A donor with 15 nuclei, in a field

An electron spin 1/2 has H = 60 Sᶻ + Σ A S·I (model values, MHz) with 1 × ⁷⁵As (I = 3/2, A = 40), 4 × ²⁹Si (I = 1/2, A = 15), 4 × ²⁹Si (I = 1/2, A = 12) and 6 × ²⁹Si (I = 1/2, A = 1). Bound the lowest energy E at M = Sᶻ + Σ Iᶻ = −6, 0 and 6.

Bounds are rounded outwards (lower ones down, upper ones up), and the pieces' minima and the coefficients in Hψ/ψ are rounded down. Gains and percentages come from the printed bounds.

A star of bonds has no sign problem, so by Perron–Frobenius each group's total spin K is maximal in the lowest state, K = (3/2, 2, 2, 3). Give each a piece A S·K + βSᶻ − μm, with m = Sᶻ + Kᶻ. These sum to H − μM if Σβ = 60 + 3μ, and then E ≥ μM + the sum of their minima. Their lower Breit–Rabi levels are −A/4 − μm − ½√(A²(K+½)² + 2Aβm + β²), or AK/2 ± β/2 − μm in the stretched states m = ±(K+½). With μ = 0, β = (39, 12, 9, 0) gives E ≥ −62.539 − 26.610 − 21.063 − 2.000 = −112.212 at every M.

Barta's bound is E ≥ min Hψ/ψ for any ψ > 0, with the off-diagonal elements made negative. View a group as 2K qubits with n up, and take ψ = Π zⁿ. To the diagonal energy, flip-flops add −Σ|A|z(2K − n)/2 with the electron up, and −Σ|A|n/(2z) with it down.

M = −6. The basis state Sᶻ = −1/2, Kᶻ = (3/2, −2, −2, −3) gives E ≤ −(60 + 40×3/2 − 15×2 − 12×2 − 1×3)/2 = −31.5. With μ = −3.8 the minima are:
  A = 40, β = 15, at m = 0: −10 − ½√(80² + 15²) ≥ −50.698
  A = 15, β = 17, at m = −3/2: −3.75 − 5.7 − ½√(37.5² − 765 + 17²) ≥ −24.700
  A = 12, β = 17, at m = −3/2: −3 − 5.7 − ½√(30² − 612 + 17²) ≥ −20.711
  A = 1, β = −0.4, at m = −5/2: −0.25 − 9.5 − ½√(3.5² + 2 + 0.4²) ≥ −11.649
So E ≥ −50.698 − 24.700 − 20.711 − 11.649 + 22.8 = −84.958. With z = (0.945, 0.223, 0.171, 0.0123), Hψ/ψ is at least:
  electron up, Σn = 2: −96.031 + 38.9n₁ + 9.172n₂ + 7.026n₃ + 0.506n₄, least at (0, 0, 0, 2): −95.019
  electron down, Σn = 3: 28.5 − 41.165n₁ − 41.133n₂ − 41.088n₃ − 41.151n₄, least at (3, 0, 0, 0): −94.995
So E ≥ −95.019 by Barta. Diagonalizing 30 states certifies [−65.401, −65.400], with ⟨Kᶻ⟩ ≈ (−0.21, −1.28, −1.48, −2.99).

M = 0. The basis state Sᶻ = −1/2, Kᶻ = (3/2, 2, 0, −3) gives E ≤ −(60 + 40×3/2 + 15×2 − 1×3)/2 = −73.5. With μ = −2.7 the minima are:
  A = 40, β = 16, at m = 1: −10 + 2.7 − ½√(80² + 1280 + 16²) ≥ −51.843
  A = 15, β = 16.9, at m = 3/2: −3.75 + 4.05 − ½√(37.5² + 760.5 + 16.9²) ≥ −24.461
  A = 12, β = 18, at m = 1/2: −3 + 1.35 − ½√(30² + 216 + 18²) ≥ −20.624
  A = 1, β = 1, at m = −7/2 (stretched): 1.5 − 0.5 − 9.45 ≥ −8.450
So E ≥ −51.843 − 24.461 − 20.624 − 8.450 = −105.378. With z = (1.3, 1.3, 1.3, 1), Hψ/ψ is at least:
  electron up, Σn = 8: −179.7 + 46n₁ + 17.25n₂ + 13.8n₃ + n₄, least at (0, 0, 2, 6): −146.1
  electron down, Σn = 9: 28.5 − 35.385n₁ − 13.27n₂ − 10.616n₃ − n₄, least at (3, 4, 2, 0): −151.967
So E ≥ −151.967 by Barta. Diagonalizing 172 states certifies [−89.148, −89.147], with ⟨Kᶻ⟩ ≈ (1.18, 1.24, 0.93, −2.99).

M = 6. The basis state Sᶻ = −1/2, Kᶻ = (3/2, 2, 2, 1) gives E ≤ −(60 + 40×3/2 + 15×2 + 12×2 + 1×1)/2 = −87.5. With μ = −0.3 the minima are:
  A = 40, β = 37, at m = 1: −10 + 0.3 − ½√(80² + 2960 + 37²) ≥ −61.491
  A = 15, β = 11, at m = 3/2: −3.75 + 0.45 − ½√(37.5² + 495 + 11²) ≥ −25.785
  A = 12, β = 8.1, at m = 3/2: −3 + 0.45 − ½√(30² + 291.6 + 8.1²) ≥ −20.279
  A = 1, β = 3, at m = 1/2: −0.25 + 0.15 − ½√(3.5² + 3 + 3²) ≥ −2.563
So E ≥ −61.491 − 25.785 − 20.279 − 2.563 − 1.8 = −111.918. With z = (2.44, 8.18, 10.5, 137), Hψ/ψ is at least:
  electron up, Σn = 14: −1083.3 + 68.8n₁ + 68.85n₂ + 69n₃ + 69n₄, least at (3, 4, 4, 3): −118.5
  electron down, Σn = 15: 28.5 − 28.197n₁ − 8.417n₂ − 6.572n₃ − 0.504n₄, least at (3, 4, 4, 4): −118.063
So E ≥ −118.5 by Barta. Diagonalizing 30 states certifies [−96.9219, −96.9218], with ⟨Kᶻ⟩ ≈ (1.46, 1.99, 1.99, 1.01).

Each bound's distance from the upper end of E's enclosure, relative to that end's gain below the basis state. The last two bounds optimize a log ψ that is quadratic in the n's:
M | gain | pieces | Barta | quadratic, lower | quadratic, upper
−6 | 33.9 | 58% | 87% | −65.88 (1.4%) | −65.398 (<0.01%)
0 | 15.647 | 104% | 401% | −91.24 (13%) | −89.113 (0.22%)
6 | 9.4218 | 159% | 229% | −97.23 (3.3%) | −96.9216 (<0.01%)